Gap of a frustration-free condensate with 4 modes

N bosons with annihilators a, b, c, d have the Hamiltonian H/N, where H = B₁†B₁ + 2B₂†B₂ + 3B₃†B₃ + 2B₄†B₄ + 3B₅†B₅ + B₆†B₆ and
B₁ = a² − b²
B₂ = ac − bc
B₃ = ad − bc
B₄ = c² − cd
B₅ = c² − d²
B₆ = cd − d²
Bound the least nonzero level Δ as N → ∞.

All bounds are rounded outwards (lower ones down, upper ones up). The percentage width comes from the printed bounds.

H is a sum of positive terms hᵢⱼ, one for each pair of particles. On monomials in the creation operators it acts by differentiation, and is an integer matrix. It conserves n(c) + n(d). Two particles: H = [[2,−2], [−2,2]] on a²,b²; H = [[2,0,−2], [0,3,−3], [−2,−3,5]] on ac,ad,bc; H = [[10,−2,−6], [−4,3,−2], [−6,−1,8]] on c²,cd,d²; and H = 0 on any other pair. So a pair term has norm at most 15.217.

Upper bounds. A condensate φ on which every B vanishes has zero energy. Move one boson to an eigenvector of the weighted sum of ∇B∇Bᵀ/|φ|². That state is an eigenstate of H/N up to an error of order 1/√N, so each nonzero eigenvalue x is at least Δ. A search for condensates with low x gave these examples. By amplitudes a:b:c:d,
1:−1:0:0 has [[4,4,0,0], [4,4,0,0], [0,0,11,3], [0,0,3,3]]/2, x(x − 1)(x − 4)(x − 6) = 0, so Δ ≤ 1.
0:0:1:1 has [[5,−5,0,0], [−5,5,0,0], [0,0,15,−15], [0,0,−15,15]]/2, x²(x − 5)(x − 15) = 0, so Δ ≤ 5.
6:6:1:1 has [[149,−149,−18,18], [−149,149,18,−18], [−18,18,123,−123], [18,−18,−123,123]]/74, x²(1369x² − 10064x + 18003) = 0, so Δ ≤ (136 − √493)/37 ≤ 3.076.
1:1:1:1 has [[9,−9,−3,3], [−9,9,3,−3], [−3,3,18,−18], [3,−3,−18,18]]/4, x²(4x² − 54x + 153) = 0, so Δ ≤ (27 − 3√13)/4 ≤ 4.046.
1:1:2:2 has [[24,−24,−6,6], [−24,24,6,−6], [−6,6,63,−63], [6,−6,−63,63]]/10, x²(25x² − 435x + 1476) = 0, so Δ ≤ (87 − 3√185)/10 ≤ 4.620.

Lower bounds. H² sums products of pair terms that coincide (≥ 0), share one particle (T) or are disjoint (R ≥ 0). If T + tR ≥ κH for n particles and some fixed t, averaging over the n-subsets of N particles gives T + tR(n − 3)/(N − 3) ≥ κH(N − 2)/(n − 2). For large N the left side is at most H², so Δ ≥ κ/(n − 2). For n = 3, κ is the least generalized eigenvalue away from the zero mode. On the classes of connected states on which H acts, leaving out repeated spectra:
a³,ab²: H = [[6,−2], [−6,2]], T = [[24,−8], [−24,8]], κ = 4
a²c,a²d,abc,abd,b²c,b²d: H = [[6,0,−2,0,−2,0], [0,8,−3,0,0,−2], [−4,−6,7,0,−4,0], [0,0,0,3,−6,0], [−2,0,−2,−3,12,0], [0,−2,0,0,0,2]], T = [[24,0,−8,6,−20,0], [0,42,−21,0,12,−12], [−16,−42,37,6,−40,12], [12,0,6,9,−42,0], [−20,12,−20,−21,90,0], [0,−12,6,0,0,0]], κ⁵ − 14κ⁴ + 40κ³ + 111κ² − 372κ − 216 = 0, κ = −2.636
ac²,acd,ad²,bc²,bcd,bd²: H = [[14,−2,−6,−4,0,0], [−4,8,−2,−6,−2,0], [−6,−1,14,0,−3,0], [−4,−3,0,20,−2,−6], [0,−2,−6,−4,8,−2], [0,0,0,−6,−1,8]], T = [[96,−12,−60,−96,30,24], [−24,51,−22,−96,0,40], [−60,−11,114,42,−40,6], [−96,−48,42,258,−24,−60], [60,0,−80,−48,39,−10], [24,20,6,−60,−5,0]], κ = −3.756
c³,c²d,cd²,d³: H = [[30,−4,−6,0], [−12,16,−6,−18], [−18,−6,14,−6], [0,−6,−2,24]], T = [[624,−108,−136,108], [−324,266,−34,−372], [−408,−34,212,−126], [108,−124,−42,390]], 9κ³ − 444κ² + 6975κ − 35200 = 0, κ = 11.56
That proves nothing.
For n = 4, t = 1, κ is the least generalized eigenvalue away from the zero mode. On the classes of connected states on which H acts:
a⁴,a²b²,b⁴: H = [[12,−2,0], [−12,4,−12], [0,−2,12]], T + R = [[120,−24,24], [−144,48,−144], [24,−24,120]], (κ − 8)(κ − 12) = 0, κ = 8
a³b,ab³: H = [[6,−6], [−6,6]], T + R = [[48,−48], [−48,48]], κ = 8
the 8 states connected to a³c: 35κ⁷ − 2038κ⁶ + 45832κ⁵ − 497256κ⁴ + 2601840κ³ − 5209088κ² − 890112κ + 5025792 = 0, κ = −0.8593
the 9 states connected to a²c²: κ = −0.5572
the 8 states connected to ac³: κ = 3.764
c⁴,c³d,c²d²,cd³,d⁴: H = [[60,−6,−6,0,0], [−24,39,−10,−18,0], [−36,−15,30,−12,−36], [0,−18,−8,33,−12], [0,0,−6,−3,48]], T + R = [[3096,−444,−376,180,216], [−1776,1650,−324,−864,576], [−2256,−486,1256,−324,−2040], [720,−864,−216,1182,−696], [216,144,−340,−174,1944]], κ = 28.90
That proves nothing.

Lower bounds on Δ as n grows. Knabe's version uses only the n-particle gap ε and the pair term's norm, and the other columns are κ/(n − 2):
n | largest matrix | gap ε of H ≥ | Knabe (ε − 15.217)/(n − 2) | t = 0 | t = 1 | t = 100 | seconds
3 | 6 | 1.319 | none | fails (≈ −3.8) | fails (≈ −3.8) | fails (≈ −3.8) | 0.03
4 | 9 | 2.454 | none | fails (≈ −1.7) | fails (≈ −0.43) | 0.191 | 0.04
5 | 12 | 3.499 | none | fails (≈ −0.46) | 0.118 | 0.968 | 0.06
7 | 20 | 5.537 | none | 0.276 | 0.505 | 0.986 | 0.1
10 | 36 | 8.56 | none | 0.537 | 0.703 | 0.9923 | 0.2
15 | 72 | 13.57 | none | 0.710 | 0.822 | 0.9956 | 0.4
25 | 182 | 23.58 | 0.363 | 0.834 | 0.901 | 0.9976 | 2

So 0.9976 ≤ Δ ≤ 1, a width of 0.24% of the upper bound. A worst state (uncertified) at n = 25, t = 100 has mean composition 48:48:<1:4%, against 50:50:0:0% for the best condensate above.